Moment hierarchy for the spin-1 Heisenberg model on a modulated body-centred cubic lattice, J = (0.2, 1, 0.4)

Spins 1 sit on an infinite body-centred cubic lattice with a periodic pattern of couplings. Its 3D cell has four sites (A1 to A4), and A4(0,0,−1) is A4 shifted by (0,0,−1) cells. Each cell's 16 bonds form three symmetry classes:
class 1, J₁ = 0.2: A1–A2, A1–A3, A2–A4, A3–A4(0,0,−1) (making chains)
class 2, J₂ = 1: A1–A2(1,0,0), A1–A2(0,−1,0), A1–A3(−1,0,0), A1–A3(0,−1,0), A2–A4(−1,0,0), A2–A4(0,−1,0), A3–A4(1,0,−1), A3–A4(0,−1,−1) (making separate nets)
class 3, J₃ = 0.4: A1–A2(1,−1,0), A1–A3(−1,−1,0), A2–A4(−1,−1,0), A3–A4(1,−1,−1) (making chains)
H = Σ J Sᵢ·Sⱼ counts each bond once, with ħ = 1. Bound the ground-state energy per site, e.

Bounds and proved ranges are rounded outwards (lower ends down, upper ends up), and a tiny safety margin can shift even round values. Gaps and percentages come from the printed numbers.

Let c₁, c₂, c₃ be the means of ⟨S·S⟩ over each class. Then e = 0.2 c₁ + 2c₂ + 0.4 c₃. Squares give a first bound. Their four-spin terms cancel by S×S = iS, and an unbonded pair is given its extreme S·S.
Let S be A1's spin, and L₁ the sum over A2, A3, L₂ the sum over A2(1,0,0), A2(0,−1,0), A3(−1,0,0), A3(0,−1,0) and L₃ the sum over A2(1,−1,0), A3(−1,−1,0). For U = −5.99 S − 0.19 L₁ − L₂ − 0.38 L₃ + iS×(0.19 L₁ + L₂ + 0.38 L₃) and V = 5.99 + S·(0.19 L₁ + L₂ + 0.38 L₃),
  0 ≤ U†·U + V² = 107.6403 + 6.7203 S·L₁ + 32.94 S·L₂ + 13.224 S·L₃ + 0.1083 L₁² + 1.14 L₁·L₂ + 0.4332 L₁·L₃ + 3L₂² + 2.28 L₂·L₃ + 0.4332 L₃².
On average S·L₁ = 2c₁, S·L₂ = 4c₂, S·L₃ = 2c₃, L₁² ≤ 6, L₁·L₂ ≤ 8, L₁·L₃ ≤ 4, L₂² ≤ 20, L₂·L₃ ≤ 8 and L₃² ≤ 6, so 13.4406 c₁ + 131.76 c₂ + 26.448 c₃ ≥ −199.9821.
Multiplying by 0.01518 gives e ≥ −3.03573 + R, with the remainder R = −0.00403 c₁ − 0.00012 c₂ − 0.00149 c₃ (rounded away from zero). Since c₁ ≤ 1, c₂ ≤ 1 and c₃ ≤ 1, R ≥ −0.00564. So e ≥ −3.0414.

Any state bounds e from above. These repeat a unit along the given cell vectors, perhaps with commuting or disjoint gates on top, so that interval arithmetic can evaluate them on the infinite lattice.
optimized unit | repeated by | e ≤
four unentangled spins | (1,0,0) (0,1,0) (0,0,1) | −2.6 + 10⁻⁶
four spins with 16 commuting gates exp(−iθSᶻSᶻ), one a bond, in local axes | (1,0,0) (0,1,0) (0,0,1) | −2.8221
two 10-site clusters | (2,−1,0) (1,2,0) (0,0,1) | −2.7180
two 10-site clusters joined by six 3-site gates | (2,−1,0) (1,2,0) (0,0,1) | −2.7835

The matrix ⟨P†Q⟩ over any list of operators is positive semidefinite in every state. A ground state averaged over symmetries keeps its energy, so entries can be equated under translations and 8 point operations, and many vanish or coincide by spin symmetries and time reversal. Optimizing over the remaining entries, or moments, is a semidefinite program, whose dual certificate is verified in interval arithmetic. The list is centred on A1, with 1 included, and reach is the sum of an operator's sites' distances from the centre, in bonds. For example, with A1, A2, A2(1,0,0) as sites 0 to 2, the matrix's real part, summed over components, includes
P \ Q | S₀ | S₁ | S₂ | iS₀×S₁ | iS₀×S₂
S₀ | 2 | c₁ | c₂ | −c₁ | −c₂
S₁ | c₁ | 2 | ⟨S₁·S₂⟩ | c₁ | 0
S₂ | c₂ | ⟨S₁·S₂⟩ | 2 | 0 | c₂
iS₀×S₁ | −c₁ | c₁ | 0 | 4 − c₁ − ⟨(S₀·S₁)²⟩ | 2⟨S₁·S₂⟩ − Re⟨(S₀·S₁)(S₀·S₂)⟩
iS₀×S₂ | −c₂ | 0 | c₂ | 2⟨S₁·S₂⟩ − Re⟨(S₀·S₁)(S₀·S₂)⟩ | 4 − c₂ − ⟨(S₀·S₂)²⟩

rung | operators added (how many) | moments | e ≥ | relative gap to −2.8221 | uncertified c₁, c₂, c₃ | seconds
1 | Sᵢ to reach 1 (9) | 12 | −5.2001 | 84% | −2.00, −2.00, −2.00 | <0.1
2 | Sᵢ to reach 2 (35) | 58 | −5.2001 | 84% | −2.00, −2.00, −2.00 | <0.1
3 | Sᵢ·Sⱼ on bonds to reach 1 (8) | 77 | −5.2001 | 84% | −2.00, −2.00, −2.00 | <0.1
4 | Sᵢ×Sⱼ on bonds to reach 1 (8) | 77 | −3.0260 | 7.2% | −1.01, −1.20, −1.04 | <0.1
5 | rank-2 SᵢSⱼ on bonds to reach 1 (8) | 77 | −3.0260 | 7.2% | −1.01, −1.20, −1.04 | <0.1
6 | products of spins two steps apart to reach 2 (162) | 1394 | −2.9200 | 3.5% | −0.96, −1.16, −1.00 | 2
7 | Sᵢ to reach 4 (189); Sᵢ·Sⱼ on bonds to reach 3 (64) | 2710 | −2.8800 | 2.1% | −0.95, −1.15, −1.00 | 9
Rank 2 is the symmetric traceless part of the tensor product, and pairs two steps apart get all three products. Three-spin products live on connected triples, as Sᵢ(Sⱼ·Sₖ) and Sᵢ·(Sⱼ×Sₖ). The levels of a two-arm star require 2c₁ ≥ −3, but rungs 1, 2 and 3 have −4.00, −4.00 and −4.00. Rung 4 has −2.02.

Starting from rung 6's −2.9200, each group of operators is either dropped or extended by one shell, and the extensions' gains were used to choose rung 7:
operators | e ≥ if dropped | next reach (how many) | moments | e ≥ if extended
Sᵢ | −3.8459 | 3 (91) | 1498 | −2.8903
Sᵢ·Sⱼ on bonds | −2.9709 | 3 (64) | 2420 | −2.9200
Sᵢ×Sⱼ on bonds | −2.9709 | not run | – | –
rank-2 SᵢSⱼ on bonds | −2.9200 | not run | – | –
products of spins two steps apart | −3.0260 | not run | – | –
three-spin products | absent | 2 (112) | 1878 | −2.9147
Dropping Sᵢ costs most, 0.9259 or 946% of that rung's gap. Of the extensions that were run, that of Sᵢ gains most, 0.0297 or 30% of that rung's gap. Adding Sᵢ×Sⱼ on bonds gained 2.1741 at first, but only 0.0509 of that is lost by dropping them now.

Rung 7 raises the −3.0414 worked out above to −2.8800, with a separate certificate that isn't printed. So −2.8800 ≤ e ≤ −2.8221, which is 0.2221 to 0.2800 below the unentangled state's −2.6. Quantum Monte Carlo on 1024 sites at temperature 1/20 gives an uncertified −2.8494 ± 0.0006, 53% of the way from the lower bound to the upper. Minimizing and maximizing a mean under rung 6 and e ≤ −2.8221 bounds it too.
symmetry-averaged mean | rung 7, uncertified | best trial state | proved range
c₁ | −0.952 | −0.951 | −1.165 to −0.646
c₂ | −1.146 | −1.118 | −1.198 to −1.071
c₃ | −0.996 | −0.989 | −1.201 to −0.699
S·S on A1–A1(1,0,0) (2 steps) | 0.922 | not run | ≥ 0.655
S·S on A1–A1(0,1,0) (2 steps) | 0.922 | not run | ≥ 0.655
S·S on A1–A2(−1,0,0) (3 steps) | −0.917 | not run | −1.203 to −0.494
S·S on A1–A2(0,0,−1) (3 steps) | −0.909 | not run | not run
S·S on A1–A1(0,0,1) (4 steps) | 0.928 | not run | not run

At other values of the spin S, rung 6 and a state with commuting gates, its repeating unit and angles chosen afresh for each row, give these bounds, beside the rung's uncertified means, all divided by S²:
S | e/S² ≥ | e/S² ≤ | relative gap | c₁ | c₂ | c₃ | S·S on A1–A1(1,0,0)
1/2 | −3.2822 | −3.0662 | 7.0% | −0.88 | −1.36 | −0.97 | 0.83
3/2 | −2.8054 | −2.7457 | 2.2% | −0.98 | −1.10 | −1.01 | 0.95
2 | −2.7505 | −2.7084 | 1.6% | −0.98 | −1.08 | −1.00 | 0.96
5/2 | −2.7185 | −2.6863 | 1.2% | −0.99 | −1.06 | −1.00 | 0.97
3 | −2.6976 | −2.6716 | 0.97% | −0.99 | −1.05 | −1.00 | 0.98